Which of P, Q, G, T1 and T2 are needed: 9 electrons in 8 orbitals of HS···H···AlH₂ with H1 1.44 Å from S and 1.95 Å from Al

The reacting complex HS···H···AlH₂, with H1 1.44 Å from S and 1.95 Å from Al, in a straight line. It lies in the xy plane. Bond lengths in Å: S–H3 1.33. We keep 9 electrons in 8 localized ROHF/6-31G* orbitals of the doublet, and freeze the other 24. Filled in the mean field: 1 = σ(S–H3), 2 = sp(S), 3 = σ(H1–S), 4 = pz(S). Half filled: 5 = p(S) − sp(Al). Empty: 6 = pz(Al), 7 = σ*(S–H3), 8 = σ*(S–H1–Al).

H = Σ h_pq E_pq + ½ Σ (pq|rs)(E_pq E_rs − δ_qr E_ps), where E_pq = a_p†a_q + b_p†b_q, and a and b annihilate up and down electrons. Our bounds are for this finite model, defined by these rounded integrals, with h_pq = h_qp, (pq|rs) = (qp|rs) = (rs|pq) and all others zero. Repulsion integrals under 15 were replaced by their mean field. All energies are in millihartree.
h11 = −3718, h22 = −3676, h33 = −3611, h44 = −3345, h55 = −2302, h66 = −1469, h77 = −2920, h88 = −2603, h12 = −228, h13 = −118, h15 = −39, h17 = −350, h18 = −58, h23 = −207, h25 = −28, h27 = −76, h28 = −125, h35 = −421, h37 = −46, h38 = −73, h46 = 102, h58 = −616, h78 = 35
(11|11) = 634, (11|22) = 362, (11|33) = 339, (11|44) = 390, (11|55) = 232, (11|66) = 142, (11|77) = 547, (11|88) = 301, (22|22) = 565, (22|33) = 349, (22|44) = 448, (22|55) = 243, (22|66) = 139, (22|77) = 384, (22|88) = 322, (33|33) = 570, (33|44) = 363, (33|55) = 333, (33|66) = 204, (33|77) = 330, (33|88) = 494, (44|44) = 457, (44|55) = 242, (44|66) = 147, (44|77) = 377, (44|88) = 320, (55|55) = 333, (55|66) = 263, (55|77) = 227, (55|88) = 322, (66|66) = 312, (66|77) = 140, (66|88) = 220, (77|77) = 528, (77|88) = 294, (88|88) = 477
(12|12) = 18, (14|14) = 26, (17|17) = 133, (23|23) = 23, (24|24) = 81, (25|25) = 23, (27|27) = 47, (28|28) = 29, (34|34) = 20, (35|35) = 57, (38|38) = 118, (47|47) = 20, (56|56) = 26, (58|58) = 56
(11|12) = 33, (11|17) = −44, (11|18) = 15, (11|25) = −15, (11|27) = 68, (11|35) = 66, (11|37) = 23, (11|38) = 33, (11|46) = −17, (11|58) = 79, (11|78) = 17, (22|17) = 86, (22|25) = −33, (22|27) = −25, (22|35) = 80, (22|38) = 52, (22|46) = −23, (22|58) = 98, (22|78) = −19, (33|13) = 20, (33|15) = 17, (33|17) = 53, (33|18) = 22, (33|23) = 38, (33|25) = 35, (33|28) = 51, (33|35) = 35, (33|38) = −97, (33|58) = 76, (44|12) = 20, (44|17) = 68, (44|23) = 20, (44|28) = 20, (44|35) = 71, (44|38) = 36, (44|46) = −22, (44|58) = 85, (55|17) = 25, (55|25) = 21, (55|35) = −29, (55|38) = −29, (66|25) = 19, (66|35) = −39, (66|38) = −17, (66|58) = −48, (77|12) = 15, (77|17) = −55, (77|27) = 42, (77|35) = 63, (77|38) = 33, (77|46) = −16, (77|58) = 76, (88|17) = 45, (88|18) = 15, (88|23) = 18, (88|25) = 23, (88|28) = 34, (88|38) = −111, (88|58) = 55
(12|17) = 17, (12|27) = 24, (14|24) = 22, (14|47) = 19, (17|35) = 21, (17|58) = 22, (23|25) = 18, (23|28) = 23, (24|34) = 18, (24|47) = 17, (24|48) = 16, (25|28) = 23, (27|28) = −16, (35|38) = 40, (35|58) = 40, (56|68) = −15

We want the energy E of the lowest doublet to within 2. In which order should the standard conditions be added, and which make others redundant? The variational 2-RDM (two-electron reduced density matrix) lower bound, or bootstrap, is a semidefinite program. Its unknowns are the one- and two-body moments (expectation values), and it minimizes ⟨H⟩ under conditions that the true state meets. The moments that it finds, the minimizer, need not be those of any state. They can be taken real, and averaged over spin rotations and the changes of orbitals' signs that leave H unchanged. For an open shell, averaging over rotations makes the program smaller but the bound weaker. They obey the sum rules ⟨N⟩ = 9, ⟨E_pq N⟩ = 9⟨E_pq⟩ and ⟨S²⟩ = ¾. The usual conditions are ⟨O†O⟩ ≥ 0 for every O that removes two electrons (the P condition), adds two (Q) or moves one (G), and each splits into a singlet and a triplet block by the spin of O. We start with P alone. We leave aside doublet T2, which is by far the largest block. At each step we try several further conditions, and keep the cheapest that meets the target, or else the cheapest that gains at least nine tenths as much as the best.

For orbital 1, say, α1 = a1†a1, β1 = b1†b1, α1′ = 1 − α1, n1 = E11, m1 = 2 − n1, q1 = n1 − 1, S1 is its spin, and z1, s1 and d1 project on zero, single and double occupation. A configuration lists the number of electrons in each orbital. The upper bound comes from a trial state, here the lowest doublet eigenvector, at −18119.807. Its main configurations, with their weights rounded down, are 22221000 97.3%, 02221020 0.87%, 22021002 0.69%, 22121001 0.54%, 22022001 0.12%, 20221020 0.07%. Numbers are computed in floating point unless they are called proved. Proved bounds are rounded outwards. Unproved energies and gains can be off by 1 in their last digit, as we round them so that they add up. Working uses the printed numbers, an expectation value given without working uses the unrounded moments, and a 0 may be a small number rounded.

Step 1. P alone gives −22807.066, which leaves a gap of 4687.259. We show a few of the moments, rounded, in units of 10⁻³. We mostly pick ones that differ a lot from the trial state's, or that a test below depends on.
moment | meaning | trial state | minimizer
m3 | holes in σ(H1–S) | 23 | −1797
z3 | σ(H1–S) empty | 8 | −2682
m1m3 | holes in σ(S–H3) times holes in σ(H1–S) | 1 | 5654
m2m3 | holes in sp(S) times holes in σ(H1–S) | 0 | 5817
S1·S2 | spin correlation of σ(S–H3) and sp(S) | 0 | −1931
E21 | an electron from σ(S–H3) to sp(S) | 4 | 2002
E32 | an electron from sp(S) to σ(H1–S) | 3 | 857
Against the trial state, the minimizer changes the terms of H that move no electrons by −1870.50. Among the others, it saves most on moving an electron from σ(S–H3) to sp(S) (−905.04), then an electron from sp(S) to σ(H1–S) (−431.26), then an electron from σ(H1–S) to σ*(S–H1–Al) (−291.59).

To find the numbered tests, we scan thousands of simple inequalities at the minimizer, and pick a few that it breaks, favouring short ones with a large estimated gain.

(1) This tests a diagonal element of Q on σ(H1–S), with u = a3†b3†.
⟨u†u⟩ = ⟨α3′β3′⟩ = −2682, which is impossible. The trial state gives 8.3.

(2) This tests a diagonal element of G on σ(H1–S), with u = α3′.
⟨u†u⟩ = ⟨α3′⟩ = −898, which is impossible. The trial state gives 11.6.

Erdahl's T1 condition is ⟨O†O + OO†⟩ ≥ 0 for any sum O of products of three annihilators. The three-body terms cancel. T2 is like T1, but for products of a creator followed by two annihilators. Doublet or quartet limits O to that spin.
A condition's cost is its number of Lagrange multipliers: one for an equation or inequality, and r(r + 1)/2 for each spin block with r rows, which makes 6304 for P, Q and G. Its least eigenvalue is that of its matrix at the current minimizer, in the moments' units, with a row for each distinct product of operators. Its gain is the rise in the bound when we add it and solve again.
condition | cost | least eigenvalue | gain
singlet Q | 666 | −3301 | 3159.200
triplet Q | 406 | −1600 | 2638.708
singlet G | 2080 | −14239 | 4471.751
triplet G | 2080 | −7899 | 4050.028
doublet T1 | 14196 | −3397 | 3226.048
quartet T1 | 1596 | −1625 | 1639.723
quartet T2 | 25200 | −7942 | 3798.281
We keep singlet G, and the gap falls to 215.508.

Step 2.
moment | meaning | trial state | minimizer
n6 | electrons in pz(Al) | 0 | 957
z2 | sp(S) empty | 2 | 174
S1·S2 | spin correlation of σ(S–H3) and sp(S) | 0 | −553
E21 | an electron from σ(S–H3) to sp(S) | 4 | 696
E23E31 | electrons from σ(H1–S) to sp(S) and from σ(S–H3) to σ(H1–S) | 0 | 926

(3) The spin of sp(S) can't pair fully with σ(S–H3) and σ(H1–S) at once. They have spin j ≤ 1, and its product with a spin ½ is at least −(j + 1)/2. So S2·(S1 + S3) ≥ −s2.
⟨s2 + S1·S2 + S2·S3⟩ = −386 + (−553) + (−303) = −1242, which is impossible. The trial state gives 0.3.

(4) This tests the amplitude for moving an electron from σ(S–H3) to sp(S) with the G operators u = b1†a3 and v = b2†a3.
⟨u†u⟩ = ⟨β1′α3⟩ = ⟨β1′ − β1′α3′⟩ = −13 − 97 = −110, which is already impossible
⟨v†v⟩ = ⟨β2′α3⟩ = ⟨β2′ − β2′α3′⟩ = −19 − 74 = −93, which is already impossible
⟨u†v⟩ = ⟨−b2†b1 + b2†b1α3′⟩ = −348 + (−58) = −406
For O = u + v, ⟨O†O⟩ = −110 + (−93) + 2(−406) = −1015, which is impossible. The trial state gives 7.6.

condition | cost | least eigenvalue | gain
singlet Q | 666 | −541 | 154.826
triplet Q | 406 | −577 | 172.785
triplet G | 2080 | −1884 | 197.500
doublet T1 | 14196 | −564 | 193.795
quartet T1 | 1596 | −576 | 178.895
quartet T2 | 25200 | −2168 | 205.973
We keep triplet G, and the gap falls to 18.008.

Step 3.
moment | meaning | trial state | minimizer
d8 | σ*(S–H1–Al) doubly occupied | 8 | 17
m4 | holes in pz(S) | 0 | 46
q5 | excess electrons in orbital 5 | 2 | 36
S5·S8 | spin correlation of orbital 5 and σ*(S–H1–Al) | −3 | −23
E53² | a pair from σ(H1–S) to orbital 5 | 0 | −113

(5) Let T = S3 + S5 + S8, the spin of σ(H1–S), orbital 5 and σ*(S–H1–Al), and X = s5 − s3 − s8. If just 5 is singly occupied, X = 1 and a spin is left over, so T² ≥ ¾. Otherwise X ≤ 0. So T² ≥ ¾X.
⟨T² − ¾X⟩ = ⟨(3/2) s3 + (3/2) s8 + 2 S3·S5 + 2 S3·S8 + 2 S5·S8⟩ = (3/2)(6) + (3/2)(4) + 2(−10) + 2(1) + 2(−23) = −49, which is impossible. The trial state gives 13.6.

(6) This tests a diagonal element of T2 on orbital 5 and σ*(S–H1–Al), with u = b8†a5a8, writing (u,v) for ⟨u†v + vu†⟩.
(u,u) = ⟨α5α8β8′ + α5′α8′β8⟩ = ⟨β8 + α5α8 − α5β8 − α8β8⟩ = 19 + 2 − 17 − 17 = −13, which is impossible. The trial state gives 2.

condition | cost | least eigenvalue | gain
singlet Q | 666 | −86 | 12.774
triplet Q | 406 | −5.8 | 2.796
doublet T1 | 14196 | −86 | 11.389
quartet T1 | 1596 | −13 | 3.244
quartet T2 | 25200 | −23 | 10.292
The last addition has cut the gain of triplet Q from 172.785 to 2.796. We keep singlet Q, and the gap falls to 5.234.

Step 4. The unit is now 10⁻⁴.
moment | meaning | trial state | minimizer
d7 | σ*(S–H3) doubly occupied | 104 | 125
d8 | σ*(S–H1–Al) doubly occupied | 75 | 126
n7n8 | electrons in σ*(S–H3) times electrons in σ*(S–H1–Al) | 12 | 199
S5·S7 | spin correlation of orbital 5 and σ*(S–H3) | 0 | 46
E83² | a pair from σ(H1–S) to σ*(S–H1–Al) | −1659 | −1854
Against the trial state, the minimizer changes the terms of H that move no electrons by +11.38. Among the others, it saves most on moving a pair from σ(H1–S) to σ*(S–H1–Al) (−2.30), then an electron from σ(H1–S) to σ*(S–H1–Al) (−2.09), then an electron from σ(H1–S) to orbital 5 (−1.71).

(7) An odd number of electrons in orbital 5 leaves a net spin. With Y = q5 and T = S5 − 2 S7 + 2 S8, Y + 2Tz is odd, so its square is at least 1, and averaging over rotations gives 3Y² + 4T² ≥ 3.
⟨Y²⟩ = ⟨1 − s5⟩ = 10000 − 9883 = 117
⟨T²⟩ = ⟨¾ s5 + 3 s7 + 3 s8 − 4 S5·S7 + 4 S5·S8 − 8 S7·S8⟩ = ¾(9883) + 3(15) + 3(15) − 4(46) + 4(−52) − 8(−1) ≈ 7118
⟨3Y² + 4T² − 3⟩ = 3(117) + 4(7118) − 30000 = −1177, which is impossible. The trial state gives 699.

(8) This tests a diagonal element of T2 on orbital 5 and σ*(S–H3), with u = b7†b5a7.
(u,u) = ⟨β5α7β7′ + β5′α7′β7⟩ = ⟨β7 + β5α7 − β5β7 − α7β7⟩ = 132 + 56 − 87 − 125 = −24, which is impossible. The trial state gives 6.4.

condition | cost | least eigenvalue | gain
triplet Q | 406 | −19 | 0.489
doublet T1 | 14196 | −65 | 2.801
quartet T1 | 1596 | −39 | 0.715
quartet T2 | 25200 | −58 | 2.493
We keep doublet T1, and the gap falls to 2.433.

Step 5.
moment | meaning | trial state | minimizer
d8 | σ*(S–H1–Al) doubly occupied | 75 | 104
m4 | holes in pz(S) | 5 | 45
n6 | electrons in pz(Al) | 0 | 87
m3n8 | holes in σ(H1–S) times electrons in σ*(S–H1–Al) | 366 | 430
E83² | a pair from σ(H1–S) to σ*(S–H1–Al) | −1659 | −1777

(9) This tests the amplitude for moving an electron from σ(H1–S) to σ*(S–H1–Al) with the T2 operators u = b8†a5a8, v = b8†a3a8 and w = b3†a5a8.
(u,u) = ⟨α5α8β8′ + α5′α8′β8⟩ = ⟨β8 + α5α8 − α5β8 − α8β8⟩ = 123 + 40 − 71 − 104 = −12, which is already impossible
(v,v) = ⟨α3α8β8′ + α3′α8′β8⟩ = ⟨α8 − α3′α8 + α3′β8 − α8β8⟩ = 123 − 106 + 109 − 104 = 22
(w,w) = ⟨β3′α5α8 + β3α5′α8′⟩ = ⟨1 − β3′ − α5 − α8 + β3′α5 + β3′α8 + α5α8⟩ = 10000 − 125 − 4997 − 123 + 49 + 109 + 40 = 4953
(u,v) = ⟨a5†a3α8 − a5†a3β8⟩ = −8 − (−2) = −6
(u,w) = ⟨b8†b3 − b8†b3α5 − b8†b3α8⟩ = −14 − (−169) − 4 = 151
(v,w) = ⟨−a5†b8†b3a3⟩ = 182
For O = 20u + 6v − w, (O,O) = 400(−12) + 36(22) + 4953 + 240(−6) − 40(151) − 12(182) = −8719, which is impossible. The trial state gives 5183.

(10) This tests a diagonal element of T1 on σ(H1–S), orbital 5 and σ*(S–H1–Al), with u = a3a5a8.
(u,u) = ⟨α3α5α8 + α3′α5′α8′⟩ = ⟨α3′ − α3′α5 − α3′α8 + α5α8⟩ = 125 − 72 − 106 + 40 = −13, which is impossible. The trial state gives 4.4.

condition | cost | least eigenvalue | gain
triplet Q | 406 | −4.4 | 0.070
quartet T1 | 1596 | −17 | 0.182
quartet T2 | 25200 | −34 | 0.799
We keep quartet T2, and the gap falls to 1.634.

That meets the target. Have later blocks made earlier ones redundant? We try without each, as long as one of P, Q and G stays whole to keep the moments bounded.
without | cost saved | gap
singlet P | 666 | 1.837
triplet P | 406 | 1.762
singlet G | 2080 | 14.619
triplet G | 2080 | 1.754
singlet Q | 666 | 3.424
doublet T1 | 14196 | 2.741
quartet T2 | 25200 | 2.433
We drop triplet G, the most costly that the target can spare.

without | cost saved | gap
singlet G | 2080 | 16.682
singlet Q | 666 | 5.686
doublet T1 | 14196 | 2.908
quartet T2 | 25200 | 15.061
The target needs each of these.

T2′ extends T2 by letting each of its two squares add its own single annihilators, on any of the same orbitals, to O.
We are left with singlet P, triplet P, singlet G, singlet Q, doublet T1 and quartet T2, which cost 43214 and leave 1.754. For comparison, P, Q and G leave 4.745, and all nine blocks leave 1.611. Adding all of T2′ to those, at a cost of 164856, would leave 0.090.

For the member of the multiplet with Sz = S, which S₊ annihilates, instead of the average over rotations, P, Q and G alone would cost 18200 and leave an energy gap of 1.810.

For the conditions that we kept, the Lagrange multipliers write H as a constant plus terms with nonnegative expectation values (a sum-of-squares certificate, too long to print). Rounding them and the trial state, checking in exact arithmetic and rounding the result outwards proves −18121.561 ≤ E ≤ −18119.806.
Evaluating the certificate in the trial state shows where the remaining gap is, rounded so as to add up: 0.047 in singlet P, 0.630 in singlet G, 0.155 in singlet Q, 0.389 in doublet T1 and 0.533 in quartet T2. The other condition has under 0.001.